A ring of 15 squares around 1/2 of a flux quantum

· · A · · ·
· · B C D ·
· E F ○ G ·
H I J K L M
N O · · · ·

A flux f = 1/2 threads the hole ○, and the lettered unit squares are field-free, with Neumann walls. Bound the lowest eigenvalue λ₁ of the continuum magnetic Laplacian.

Bounds, including those on the difference between two levels, are rounded outwards (lower ones down, upper ones up). Gaps and that difference come from the printed bounds.

For an upper bound, let ψ have constant modulus, and let its phase change only across the strips from the hole to the outside: C, G and K of length 1; EF of length 2. They add like resistors, to Σ1/length = 7/2, so λ₁ ≤ π²/(15×7/2) ≤ 0.188.

From below, split ψ into its means on the squares and a remainder, which costs at least π². That gives 1/λ₁ ≤ 1/a + 1/π², where a is the lowest level of the squares' graph Laplacian, with the phase π on JK. Less 0.0533, that matrix has these Gaussian pivots:

square | neighbours | diagonal | pivot
A | B | 0.9467 | 0.947
B | A C F | 2.9467 | 1.890
C | B D | 1.9467 | 1.418
D | C G | 1.9467 | 1.241
E | F I | 1.9467 | 1.947
F | B E J | 2.9467 | 1.594
G | D L | 1.9467 | 1.084
H | I N | 1.9467 | 1.947
I | E H J O | 3.9467 | 2.745
J | F I K | 2.9467 | 1.634
K | J L | 1.9467 | 1.335
L | G K M | 2.9467 | 1.430
M | L | 0.9467 | 0.247
N | H O | 1.9467 | 1.274
O | I N | 1.9467 | 0.00020

All 15 are positive, so a > 0.0533 and λ₁ ≥ 0.0530. On Crouzeix–Raviart triangles of diameter h:

h | edges | Liu's bound | linear Ritz | gap/Ritz | time
1 | 103 | 0.0609 | 0.0807 | 25% | 8 ms
1/2 | 386 | 0.0655 | 0.0735 | 11% | 20 ms
1/4 | 1492 | 0.0676 | 0.0709 | 4.7% | 30 ms
1/8 | 5864 | 0.0685 | 0.0698 | 1.9% | 0.1 s

Given Liu's bound on a higher level, Lehmann–Goerisch with quartic elements encloses two.

f | graph bound | given | λ₁ | λ₂ | strips' bound
1/10 | 0.00335 | λ₃ ≥ 0.421 | 0.004397 to 0.004398 | 0.2326 to 0.2328 | 2π²/2625 ≤ 0.00752
1/5 | 0.0130 | λ₃ ≥ 0.414 | 0.01711 to 0.01712 | 0.2175 to 0.2176 | 8π²/2625 ≤ 0.0301
3/10 | 0.0279 | λ₃ ≥ 0.407 | 0.03641 to 0.03642 | 0.1946 to 0.1947 | 6π²/875 ≤ 0.0677
2/5 | 0.0443 | λ₃ ≥ 0.402 | 0.05782 to 0.05784 | 0.1699 to 0.1700 | 32π²/2625 ≤ 0.121
9/20 | 0.0505 | λ₃ ≥ 0.401 | 0.06595 to 0.06597 | 0.1607 to 0.1608 | 27π²/1750 ≤ 0.153
1/2 | 0.0530 | λ₃ ≥ 0.401 | 0.06915 to 0.06916 | 0.1572 to 0.1573 | 2π²/105 ≤ 0.188

At f = 1/2 they avoid crossing by 0.0880 to 0.0882, and the lower quartic state has these probabilities, in percent and uncertified:

   ·    ·  5.2    ·    ·    ·
   ·    ·  5.3  2.2  0.4    ·
   ·  9.9  7.4    ○  0.3    ·
13.9 11.7  8.1  4.2  1.6  1.4
14.7 13.7    ·    ·    ·    ·